Order of two Bloch levels at R in a tetragonal lattice with space group P4/nnc

A particle in the infinite continuum has H = −∇² + V, with

V = −0.8 C₁ + 0.8 C₂ + 0.6 C₃
C₁ = sin x sin y
C₂ = sin x sin z + sin y sin z
C₃ = sin 2x cos y sin 2z − cos x sin 2y sin 2z

The coordinates are the phases bᵢ·r of the cell's reciprocal basis, so ∇² = ∂x² + ∂y² + 1.5∂z², with energies in units of ħ²b₁²/2m. Reciprocal vectors G = (h, j, l) have integer entries, and |G|² = h² + j² + 1.5l².

At Bloch vector k = (1/2, 0, 1/2), sector A is odd under (x, y, z) → (−x, −y, −z) and (x + π, −y, z + π). Sector B is odd under (−x + π, y, −z + π) and (−x, −y, −z). Bound their lowest levels, E_A and E_B, and Δ = E_B − E_A.

Bounds are rounded outwards (lower ones down, upper ones up), and each term in a sum's upper bound is rounded up. Percentages and bounds on Δ come from the printed numbers.

Term by term V ≥ −(0.8×1 + 0.8×2 + 0.6×2) = −3.6, and subdividing the cell proves V ≥ v = −2.41.

Sector A has symmetrized waves of kinetic energy 0.625, 1.625, 1.625, …, of which 15 are needed.

function | kinetic energy t | mean square
f₁ = sin(x/2 + z/2) | 0.625 | 1/2
f₂ = cos(x/2 − z/2) sin y | 1.625 | 1/4
f₃ = sin(3x/2 − z/2) | 2.625 | 1/2
f₄ = cos(3x/2 + z/2) sin y | 3.625 | 1/4
f₅ = sin(x/2 − 3z/2) | 3.625 | 1/2
f₆ = cos(x/2 + 3z/2) sin y | 4.625 | 1/4
f₇ = sin(3x/2 + 3z/2) | 5.625 | 1/2
f₈ = sin(3x/2 + 3z/2) cos y | 6.625 | 1/4
f₉ = cos(x/2 + 3z/2) sin 2y | 7.625 | 1/4
f₁₀ = cos(3x/2 − 3z/2) sin 2y | 9.625 | 1/4
f₁₁ = sin(5x/2 − 3z/2) cos y | 10.625 | 1/4
f₁₂ = sin(3x/2 − 5z/2) cos y | 12.625 | 1/4
f₁₃ = cos(x/2 − 5z/2) sin 2y | 13.625 | 1/4
f₁₄ = cos(3x/2 + 5z/2) sin 2y | 15.625 | 1/4
f₁₅ = sin(5x/2 + 5z/2) cos y | 16.625 | 1/4

C₁f₁ = (1/2) f₂ − (1/2) f₄
C₂f₁ = (1/4) f₁ + (1/2) f₂ + (1/4) f₃ − (1/4) f₅ − (1/2) f₆ − (1/4) f₇
C₃f₁ = (1/4) f₈ − (1/4) f₉ − (1/4) f₁₀ + (1/4) f₁₁ − (1/4) f₁₂ + (1/4) f₁₃ + (1/4) f₁₄ − (1/4) f₁₅
Vf₁ = 0.2 f₁ + 0.2 f₃ + 0.4 f₄ − 0.2 f₅ − 0.4 f₆ − 0.2 f₇ + 0.15 f₈ − 0.15 f₉ − 0.15 f₁₀ + 0.15 f₁₁ − 0.15 f₁₂ + 0.15 f₁₃ + 0.15 f₁₄ − 0.15 f₁₅

So f₁ has energy θ = 0.625 + 0.2 = 0.825, and squared couplings (after normalization) w₃ = 0.2² = 0.04, w₄ = 0.4²/2 = 0.08, w₅ = 0.2² = 0.04, w₆ = 0.4²/2 = 0.08, w₇ = 0.2² = 0.04, w₈ = 0.15²/2 = 0.01125, w₉ = 0.15²/2 = 0.01125, w₁₀ = 0.15²/2 = 0.01125, w₁₁ = 0.15²/2 = 0.01125, w₁₂ = 0.15²/2 = 0.01125, w₁₃ = 0.15²/2 = 0.01125, w₁₄ = 0.15²/2 = 0.01125 and w₁₅ = 0.15²/2 = 0.01125. Orthogonal to f₁, H ≥ t + v ≥ 1.625 − 2.41 = −0.785. By the Schur complement, any E below −0.785 with Σ w/(t + v − E) ≤ θ − E is a lower bound. At E = −0.79 the sum is 0.04/1.005 + 0.12/2.005 + 0.08/3.005 + 0.04/4.005 + 0.01125/5.005 + 0.01125/6.005 + 0.01125/8.005 + 0.01125/9.005 + 0.01125/11.005 + 0.01125/12.005 + 0.01125/14.005 + 0.01125/15.005 ≤ 0.040 + 0.060 + 0.027 + 0.010 + 0.003 + 0.002 + 0.002 + 0.002 + 0.002 + 0.001 + 0.001 + 0.001 = 0.151, and θ − E = 1.615, so E_A ≥ −0.79. Temple's inequality gives nothing from f₁, since −0.785, the bound on the sector's second level, doesn't exceed θ. V averages 0 in f₄, so f₁ + u f₄ has energy (0.825 + 0.4 u + 1.8125 u²)/(1 + 0.5 u²), and u = −0.14 gives E_A ≤ 0.80.

Sector B starts at t = 0.625, 1.625, 1.625, …, of which 15 are needed.

function | t | mean square
g₁ = sin(x/2 − z/2) | 0.625 | 1/2
g₂ = cos(x/2 + z/2) sin y | 1.625 | 1/4
g₃ = sin(3x/2 + z/2) | 2.625 | 1/2
g₄ = cos(3x/2 − z/2) sin y | 3.625 | 1/4
g₅ = sin(x/2 + 3z/2) | 3.625 | 1/2
g₆ = cos(x/2 − 3z/2) sin y | 4.625 | 1/4
g₇ = sin(3x/2 − 3z/2) | 5.625 | 1/2
g₈ = sin(3x/2 − 3z/2) cos y | 6.625 | 1/4
g₉ = cos(x/2 − 3z/2) sin 2y | 7.625 | 1/4
g₁₀ = cos(3x/2 + 3z/2) sin 2y | 9.625 | 1/4
g₁₁ = sin(5x/2 + 3z/2) cos y | 10.625 | 1/4
g₁₂ = sin(3x/2 + 5z/2) cos y | 12.625 | 1/4
g₁₃ = cos(x/2 + 5z/2) sin 2y | 13.625 | 1/4
g₁₄ = cos(3x/2 − 5z/2) sin 2y | 15.625 | 1/4
g₁₅ = sin(5x/2 − 5z/2) cos y | 16.625 | 1/4

C₁g₁ = (1/2) g₂ − (1/2) g₄
C₂g₁ = −(1/4) g₁ − (1/2) g₂ − (1/4) g₃ + (1/4) g₅ + (1/2) g₆ + (1/4) g₇
C₃g₁ = −(1/4) g₈ + (1/4) g₉ + (1/4) g₁₀ − (1/4) g₁₁ + (1/4) g₁₂ − (1/4) g₁₃ − (1/4) g₁₄ + (1/4) g₁₅
Vg₁ = −0.2 g₁ − 0.8 g₂ − 0.2 g₃ + 0.4 g₄ + 0.2 g₅ + 0.4 g₆ + 0.2 g₇ − 0.15 g₈ + 0.15 g₉ + 0.15 g₁₀ − 0.15 g₁₁ + 0.15 g₁₂ − 0.15 g₁₃ − 0.15 g₁₄ + 0.15 g₁₅

Here θ = 0.625 − 0.2 = 0.425, and w₂ = 0.8²/2 = 0.32, w₃ = 0.2² = 0.04, w₄ = 0.4²/2 = 0.08, w₅ = 0.2² = 0.04, w₆ = 0.4²/2 = 0.08, w₇ = 0.2² = 0.04, w₈ = 0.15²/2 = 0.01125, w₉ = 0.15²/2 = 0.01125, w₁₀ = 0.15²/2 = 0.01125, w₁₁ = 0.15²/2 = 0.01125, w₁₂ = 0.15²/2 = 0.01125, w₁₃ = 0.15²/2 = 0.01125, w₁₄ = 0.15²/2 = 0.01125 and w₁₅ = 0.15²/2 = 0.01125. E must stay below 1.625 − 2.41 = −0.785. At E = −1.03 the sum is 0.32/0.245 + 0.04/1.245 + 0.12/2.245 + 0.08/3.245 + 0.04/4.245 + 0.01125/5.245 + 0.01125/6.245 + 0.01125/8.245 + 0.01125/9.245 + 0.01125/11.245 + 0.01125/12.245 + 0.01125/14.245 + 0.01125/15.245 ≤ 1.307 + 0.033 + 0.054 + 0.025 + 0.010 + 0.003 + 0.002 + 0.002 + 0.002 + 0.002 + 0.001 + 0.001 + 0.001 = 1.443, and θ − E = 1.455, so E_B ≥ −1.03. Temple fails, as −0.785 ≤ θ. V averages −0.2 in g₂, so g₁ + u g₂ has energy (0.425 − 0.8 u + 0.7125 u²)/(1 + 0.5 u²), and u = 0.64 gives E_B ≤ 0.18.

So far −1.83 ≤ Δ ≤ 0.97, which leaves the order open. Now let P project on a sector's n functions of least kinetic energy, listed above or not. Ritz's upper bound ignores the rest. Schur's lower bound keeps the couplings to them, but lowers V to −2.41 among them. Aronszajn's lowers W = V + 2.41 ≥ 0 to WP(PWP)⁻¹PW, and also bounds the second level, which Temple's inequality needs.

sector | n | Ritz (upper) | Schur | Aronszajn | Temple | (upper − best lower)/splitting | time
A | 1 | 0.83 | −0.79 | −0.79 | no bound | 229% | 4 ms
A | 3 | 0.83 | 0.09 | 0.14 | no bound | 97% | 5 ms
A | 7 | 0.757 | 0.655 | 0.663 | 0.426 | 13% | 5 ms
A | 17 | 0.716 | 0.703 | 0.704 | 0.612 | 1.7% | 7 ms
A | 41 | 0.7091 | 0.7063 | 0.7063 | 0.6714 | 0.40% | 14 ms
A | 91 | 0.706848 | 0.706816 | 0.706816 | 0.706058 | 0.0045% | 44 ms
A | 194 | 0.70682006 | 0.70681962 | 0.70681962 | 0.70680045 | 6.2×10⁻⁵% | 0.2 s
B | 1 | 0.43 | −1.03 | −0.89 | no bound | 186% | 4 ms
B | 3 | 0.18 | −0.26 | −0.19 | −2.47 | 52% | 5 ms
B | 7 | 0.065 | −0.050 | −0.035 | −0.228 | 14% | 6 ms
B | 17 | 0.0059 | −0.0039 | −0.0035 | −0.0501 | 1.3% | 8 ms
B | 41 | −0.0002 | −0.0018 | −0.0018 | −0.0157 | 0.23% | 15 ms
B | 91 | −0.001543 | −0.001571 | −0.001570 | −0.002005 | 0.0038% | 38 ms
B | 194 | −0.00156757 | −0.00156776 | −0.00156776 | −0.00157313 | 2.7×10⁻⁵% | 0.1 s

Hence −0.70838782 ≤ Δ ≤ −0.70838719, and B is lower. Among all the levels at this k (uncertified), E_A is shared by bands 3 and 4 and E_B is shared by bands 1 and 2.

First-order perturbation theory gives Δ = −0.4. Second order gives 0.825 − 0.04/2 − 0.12/3 − 0.08/4 − 0.04/5 − 0.01125/6 − 0.01125/7 − 0.01125/9 − 0.01125/10 − 0.01125/12 − 0.01125/13 − 0.01125/15 − 0.01125/16 ≈ 0.7279 for A, which is provably too high, by about 3.0% of |Δ|. For B it gives 0.425 − 0.32/1 − 0.04/2 − 0.12/3 − 0.08/4 − 0.04/5 − 0.01125/6 − 0.01125/7 − 0.01125/9 − 0.01125/10 − 0.01125/12 − 0.01125/13 − 0.01125/15 − 0.01125/16 ≈ 0.0079, which is provably too high, by about 1.3% of |Δ|.

Against E_A ≈ 0.7068, at n = 7 the Ritz value, 0.7567, is 0.0499 too high and the Schur bound, 0.6557, is 0.0511 too low. The omitted part of the state has mean kinetic energy 5.4 and mean potential −0.4 (uncertified), where the bound assumes −2.41. Giving every omitted function the least of their kinetic energies, 4.625, makes the Schur bound 0.5994, which multiplies its error by 2.1. Using the floor −3.6 instead makes the Schur bound 0.4907, which multiplies its error by 4.2.